A lower bound worked in full for HBSH with S–H2 at 2 Å, (3e, 3o)

The model geometry is planar Cs, with these bond lengths in Å: B–S 1.75; B–H1 1.20; S–H2 1.36. Angles: H1–B–S 124°, H2–S–B 99°. Dihedral: H1–B–S–H2 180°. From there S–H2 is set to 2 Å, the pieces moving rigidly. H is the Coulomb Hamiltonian of 3 electrons in the 3 natural orbitals of a ²A′ CASSCF/cc-pVDZ solution, with 10 inner orbitals (8 a′, 2 a″) kept full.

Orbitals (Cs labels; main atomic weights):
1 (a′): σ(S–H2); S 3p 54%, H2 1s 38%
2 (a′): on B; B 2p 62%, B 2s 20%
3 (a′): σ*(S–H2); H2 1s 45%, S 3p 44%

With E_pq = Σ_σ a†_pσ a_qσ, and leaving out the constant energy of the nuclei and inner orbitals, H = Σ h_pq E_pq + ½ Σ (pq|rs)(E_pq E_rs − δ_qr E_ps). The integrals below, rounded to whole millihartrees (mEh), define this finite model, whose lower bounds say nothing about the continuum. Those not related to them by permutation symmetry are zero.
h₁₁ = −1092, h₂₂ = −824, h₃₃ = −827, h₁₂ = 15, h₁₃ = −6, h₂₃ = −52
(11|11) = 400, (22|22) = 419, (33|33) = 412, (11|22) = 269, (11|33) = 396, (22|33) = 278
(12|12) = 49, (13|13) = 124, (23|23) = 62
(11|12) = −43, (11|13) = −7, (11|23) = 53, (12|13) = 42, (12|22) = 46, (12|23) = −51, (12|33) = −47, (13|22) = −20, (13|23) = −40, (13|33) = −22, (22|23) = −56, (23|33) = 59

Enclose its lowest doublet energy E by a trial state and a certificate short enough to check.

Energy bounds are rounded outwards (lower ones down, upper ones up), and floors on eigenvalues and the certificate's constant are rounded down. Gaps come from the printed energies.

The determinant Φ with occupations |210⟩ has E₀ = 2h₁₁ + h₂₂ + (11|11) + 2(11|22) − (12|12) = −2119. These orthogonal functions have its spin:
E₃₁²Φ/2, with coupling to Φ (13|13) = 124, lies −2h₁₁ + 2h₃₃ − (11|11) + (33|33) − 2(11|22) + 2(22|33) + (12|12) − (23|23) = 547 above it
E₃₂E₂₁Φ, with squared norm 2 and coupling to Φ h₁₃ + (11|13) + (12|23) + (13|22) = −84
E₃₁E₃₂Φ, with coupling to Φ (13|23) = −40
E₂₁E₃₁Φ, with coupling to Φ (12|13) = 42
On Φ and these, H − E₀ has the lower triangle [0; 124, 547; −84, 54, 589; −40, 39, 78, 453; 42, −49, −94, 51, 557]. The coefficients 1, −0.23, 0.12, 0.09, −0.08 give E ≤ −2119 − 50.1114/1.0962 ≤ −2164.71. Full CI, which is numerically exact, gives E ≤ −2169.071, so the correlation energy E₀ − E is 50.071 mEh.

On 3 electrons, H is a sum over pairs of K = (h + h′)/2 + v, where h and h′ act on the pair's two electrons and v is their repulsion. A doublet has on average 1.5 singlet and 1.5 triplet pairs. Each costs at least K's lowest eigenvalue for its spin (the D condition). The normalized pair 11 has 2×(−1092)/2 + 400 = −692.0, and 12 has (−1092 − 824)/2 + 269 ± 49. Here are K's blocks, as rounded lower triangles, each with a floor on its eigenvalues that was proved by exact elimination.
Singlet 11, 12, 13, 22, 23, 33: [−692.0; −50.2, −640.0; −14.1, 69.0, −439.5; 49.0, 75.7, −72.1, −405.0; 59.4, −74.0, −79.5, −116.0, −485.5; 124.0, −56.6, −35.4, 62.0, 46.7, −415.0] ≥ −767.8
Triplet 12, 13, 23: [−738.0; −15.0, −687.5; −28.0, 0.5, −609.5] ≥ −747.4
So E ≥ −1.5×767.8 − 1.5×747.4 = −2272.8, a gap of 207% of the correlation energy.

Holes give the Q condition. The full shell has the Fock elements F₁₁ = −1092 + 400 + 2×269 − 49 + 2×396 − 124 = 465, F₂₂ = −824 + 419 + 2×269 − 49 + 2×278 − 62 = 578, F₃₃ = −827 + 412 + 2×396 − 124 + 2×278 − 62 = 747, F₁₂ = −36, F₁₃ = −24 and F₂₃ = 15, and the energy tr(h + F) = −953. Its 3 holes have −F for h and the same repulsion, and form 1.5 singlet and 1.5 triplet pairs.
Singlet 11, 12, 13, 22, 23, 33: [−65.0; −35.4, −203.5; 7.1, 87.5, −86.0; 49.0, 90.5, −72.1, −159.0; 59.4, −59.0, −69.0, −89.8, −322.5; 124.0, −56.6, −14.1, 62.0, 72.8, −335.0] ≥ −463.7
Triplet 12, 13, 23: [−301.5; 3.5, −334.0; −43.0, 11.0, −446.5] ≥ −459.4
So E ≥ −953 − 1.5×463.7 − 1.5×459.4 ≥ −2337.7, a gap of 337%.

Subtracting squares first does better. Let γ_pq = ⟨E_pq⟩ and Γ_pq,rs = Σ_στ ⟨a†_pσ a†_qτ a_sτ a_rσ⟩ = Γ_qp,sr = Γ_rs,pq in a real state, so that ⟨H⟩ = Σ h_pq γ_pq + ½ Σ (pr|qs) Γ_pq,rs. ‖B‖² is ⟨B†B⟩ summed over any spin components, and P†_pq = a†_p↑a†_q↓ + a†_q↑a†_p↓ (one term if p = q).
s₁ = ‖P†₁₁ − 0.47P†₁₂ + 0.28P†₃₃ + 0.24P†₂₃‖² = 1.6354 − 1.2209γ₁₁ − 0.2785γ₂₂ − 0.136γ₃₃ + 0.94γ₁₂ + 0.2256γ₁₃ − 0.1344γ₂₃ + 0.5Γ₁₁,₁₁ + 0.2209Γ₁₂,₁₂ + 0.2209Γ₁₂,₂₁ + 0.0576Γ₂₃,₂₃ + 0.0576Γ₂₃,₃₂ + 0.0392Γ₃₃,₃₃ − 0.94Γ₁₁,₁₂ + 0.48Γ₁₁,₂₃ + 0.28Γ₁₁,₃₃ − 0.2256Γ₁₂,₂₃ − 0.2256Γ₁₂,₃₂ − 0.2632Γ₁₂,₃₃ + 0.1344Γ₂₃,₃₃
s₂ = ‖P†₁₃ + 0.98P†₁₂ − 0.29P†₂₃‖² = 4.089 − 1.9604γ₁₁ − 1.0445γ₂₂ − 1.0841γ₃₃ + 0.58γ₁₂ + 0.5684γ₁₃ − 1.96γ₂₃ + 0.9604Γ₁₂,₁₂ + 0.9604Γ₁₂,₂₁ + Γ₁₃,₁₃ + Γ₁₃,₃₁ + 0.0841Γ₂₃,₂₃ + 0.0841Γ₂₃,₃₂ + 1.96Γ₁₂,₁₃ − 0.5684Γ₁₂,₂₃ + 1.96Γ₁₂,₃₁ − 0.5684Γ₁₂,₃₂ − 0.58Γ₁₃,₂₃ − 0.58Γ₁₃,₃₂
s₃ = ‖P†₁₃ − 0.67P†₁₁ − 0.24P†₃₃‖² = 2.5065 − 1.4489γ₁₁ − 1.0576γ₃₃ + 1.82γ₁₃ + 0.22445Γ₁₁,₁₁ + Γ₁₃,₁₃ + Γ₁₃,₃₁ + 0.0288Γ₃₃,₃₃ − 1.34Γ₁₁,₁₃ + 0.1608Γ₁₁,₃₃ − 0.48Γ₁₃,₃₃

In ⟨H⟩ − 151.3s₁ − 30.2s₂ − 25.6s₃, these coefficients change:
constant: −1.6354×151.3 − 4.089×30.2 − 2.5065×25.6 ≥ −435.1
γ₁₁: −1092 + 1.2209×151.3 + 1.9604×30.2 + 1.4489×25.6 ≈ −810.98
γ₂₂: −824 + 0.2785×151.3 + 1.0445×30.2 ≈ −750.32
γ₃₃: −827 + 0.136×151.3 + 1.0841×30.2 + 1.0576×25.6 ≈ −746.61
γ₁₂: 30 − 0.94×151.3 − 0.58×30.2 ≈ −129.74
γ₁₃: −12 − 0.2256×151.3 − 0.5684×30.2 − 1.82×25.6 ≈ −109.89
γ₂₃: −104 + 0.1344×151.3 + 1.96×30.2 ≈ −24.47
Γ₁₁,₁₁: 200 − 0.5×151.3 − 0.22445×25.6 ≈ 118.6
Γ₁₂,₁₂: 269 − 0.2209×151.3 − 0.9604×30.2 ≈ 206.57
Γ₁₂,₂₁: 49 − 0.2209×151.3 − 0.9604×30.2 ≈ −13.43
Γ₁₃,₁₃: 396 − 30.2 − 25.6 = 340.2
Γ₁₃,₃₁: 124 − 30.2 − 25.6 = 68.2
Γ₂₃,₂₃: 278 − 0.0576×151.3 − 0.0841×30.2 ≈ 266.75
Γ₂₃,₃₂: 62 − 0.0576×151.3 − 0.0841×30.2 ≈ 50.75
Γ₃₃,₃₃: 206 − 0.0392×151.3 − 0.0288×25.6 ≈ 199.33
Γ₁₁,₁₂: −86 + 0.94×151.3 ≈ 56.22
Γ₁₁,₁₃: −14 + 1.34×25.6 ≈ 20.3
Γ₁₁,₂₃: 84 − 0.48×151.3 ≈ 11.38
Γ₁₁,₃₃: 124 − 0.28×151.3 − 0.1608×25.6 ≈ 77.52
Γ₁₂,₁₃: 106 − 1.96×30.2 ≈ 46.81
Γ₁₂,₂₃: −102 + 0.2256×151.3 + 0.5684×30.2 ≈ −50.7
Γ₁₂,₃₁: 84 − 1.96×30.2 ≈ 24.81
Γ₁₂,₃₂: −40 + 0.2256×151.3 + 0.5684×30.2 ≈ 11.3
Γ₁₂,₃₃: −80 + 0.2632×151.3 ≈ −40.18
Γ₁₃,₂₃: −94 + 0.58×30.2 ≈ −76.48
Γ₁₃,₃₂: −80 + 0.58×30.2 ≈ −62.48
Γ₁₃,₃₃: −44 + 0.48×25.6 ≈ −31.71
Γ₂₃,₃₃: 118 − 0.1344×151.3 ≈ 97.67
Sharing each, unrounded, among its equal moments gives new integrals, and a new K.
Singlet 11, 12, 13, 22, 23, 33: [−573.77; −6.11, −587.50; −24.50, 29.69, −370.40; 49.00, 19.18, −72.12, −331.32; 8.04, −47.17, −101.92, −87.85, −430.97; 77.52, −28.41, −61.28, 62.00, 60.41, −347.95] ≥ −601.22
Triplet 12, 13, 23: [−560.65; 4.88, −506.80; −3.53, −39.43, −532.46] ≥ −561.11
So E ≥ −435.1 − 1.5×601.22 − 1.5×561.11 ≥ −2178.60, a gap of 19%, and with the short trial state −2178.60 ≤ E ≤ −2164.71.

What each square buys, with the weights optimized afresh each time:
square | E ≥ with those up to it | E ≥ with all but it
s₁ | −2236.4 | −2258.1
s₂ | −2192.0 | −2213.8
s₃ | −2178.6 | −2192.0

A semidefinite program over all squares of aa, a†a† and a†a (DQG) certifies −2170.464 (a gap of 2.8%, in 0.01 s). Adding T1 and T2′, the sums of two squares of cubic operators whose three-electron terms cancel, gives −2169.072 (exact but for rounding).